Magnetization steps of spins 1 on a square cupola

All 12 sites have spin s = 1. H = Σ J Sᵢ·Sⱼ over 20 bonds:
J = 4 on 1–8, 1–9, 2–3, 2–9, 3–10, 4–5, 4–10, 5–11, 6–7, 6–11, 7–12, 8–12, 9–10, 9–12, 10–11, 11–12
J = 3 on 1–2, 3–4, 5–6, 7–8
Bound the lowest energy E(S) of each total spin. With M the total Sᶻ, which M are provably the ground state's in H − hM?

Bounds on E(S) are rounded outwards (lower ones down, upper ones up), and the largest ε is rounded up. Gaps, steps and percentages come from the printed numbers.

The polarized state has E(12) = 4×3 + 16×4 = 76. A magnon Σ uᵢS⁻ᵢ lowers this by ε if εuᵢ = Σⱼ J sⱼ(uᵢ − uⱼ). Here Σⱼ J sⱼ is 11 on {1…8} and 16 on {9,10,11,12}, which leads to ε(ε − 10)(ε − 12)(ε − 18)(ε² − 36ε + 256)(ε³ − 38ε² + 416ε − 1088)² = 0. The largest ε is the top root of ε² − 36ε + 256, just under 26.2463. With each spin split into 2s spins 1/2, magnons are bosons whose hard cores and SᶻSᶻ repulsion (J > 0) only raise the energy, so E(12 − k) ≥ 76 − 26.2463k, and ε is the saturation field.

For S = 10, split H − 20M into solvable pieces, whose minima add up to a lower bound. S(A) sums the spins on the sites A, and a ⊗ b → c gives the sizes of two spins and of their sum. M′ is a piece's own M:
  −S₁·S₂ is least at 1 ⊗ 1 → 2: −1; likewise S₃·S₄, S₅·S₆ and S₇·S₈
  4 S₁·S₈ − 8M′ is least at 1 ⊗ 1 → 1: 4×(−1) − 8×1 = −12; likewise S₂·S₃, S₄·S₅ and S₆·S₇
  2 S(1,2,9)² − 12M′ is least at spin 2: 2×6 − 12×2 = −12; likewise S(3,4,10)², S(5,6,11)² and S(7,8,12)²
  4 S(9,11)·S(10,12) − 8M′ is least at 2 ⊗ 2 → 1: 4×(−5) − 8×1 = −28
Bonds in several pieces get their full J: 4 − 1 = 3 on 1–2 (and bonds equivalent by symmetry). The pieces' fields total 12 + 8 = 20 on every site. Subtract the squares' s(s+1) terms, 48. The sum is −4×1 − 4×12 − 4×12 − 28 − 48 = −176, so at M = S, E(S) ≥ −176 + 20S.

A moment bound minimizes ⟨H⟩ requiring only ⟨O†O⟩ ≥ 0 for spin polynomials O of a given degree (at degree 3, scalars and vectors on connected sites), and that S² acts as S(S+1) in the moments used. From degree 2 it also uses two facts about a sector's lowest state: ⟨[H, Sᵢ·Sⱼ×Sₖ]⟩ = 0, and ⟨[O, [H, O]]⟩ ≥ 0 for O = Σ c Sᵢ·Sⱼ. At S = 10 the sizes are 12 (<0.1 s), 321 (0.5 s) and 1578 (4 s) moments. Certified bounds on E(S), with the pieces retuned for each S:
S | multiplets | magnons ≥ | pieces ≥ | degree 1 ≥ | degree 2 ≥ | degree 3 ≥ | trial ≤
11 | 11 | 49.75 | 48.00 | −0.61 | 49.24 | 49.75 | 49.76
10 | 66 | 23.50 | 24.00 | −19.15 | 26.01 | 26.87 | 26.95
9 | 274 | −2.74 | 4.00 | −35.57 | 6.06 | 7.22 | 7.44
8 | 869 | −28.99 | −16.00 | −50.32 | −10.98 | −9.57 | −9.11
7 | 2211 | −55.24 | −32.00 | −63.44 | −25.69 | −24.12 | −23.21
6 | 4642 | −81.48 | −47.00 | −74.91 | −38.50 | −36.94 | −35.56
5 | 8162 | −107.73 | −61.00 | −84.75 | −49.53 | −48.03 | −46.41
4 | 12,078 | −133.98 | −73.00 | −92.94 | −58.78 | −57.37 | −55.56
3 | 14,938 | −160.22 | −80.34 | −99.50 | −66.22 | −64.91 | −62.94
2 | 15,026 | −186.47 | −87.34 | −104.42 | −71.82 | −70.58 | −68.87
1 | 11,298 | −212.71 | −94.00 | −107.70 | −75.54 | −74.32 | −73.26
0 | 4213 | −238.96 | −100.00 | −109.34 | −77.33 | −76.03 | −75.70

Relative to the spectrum's width, about 76 + 75.7 = 151.7, the worst gaps to the trial energies are 108% for magnons (at S = 0), 16% for pieces (at S = 0), 33% for degree 1 (at S = 11), 2.2% for degree 2 (at S = 3) and 1.3% for degree 3 (at S = 3).

M = S is lowest wherever its trial energy − hS is below the lower bound − hS′ of every other spin S′. That proves these steps below saturation:
  M = 0 between h = 0 and −74.32 + 75.7 = 1.38
  M = 8 between h = −9.11 + 24.12 = 15.01 and 7.22 + 9.11 = 16.33
  M = 9 between h = 7.44 + 9.57 = 17.01 and 26.87 − 7.44 = 19.43
  M = 10 between h = 26.95 − 7.22 = 19.73 and 49.75 − 26.95 = 22.8
  M = 11 between h = 49.76 − 26.87 = 22.89 and 76 − 49.76 = 26.24
The widest of these, at 11/12 of the full M, spans 13% of the saturation field. The table leaves M = 1, 2, 3, 4, 5, 6 and 7 undecided.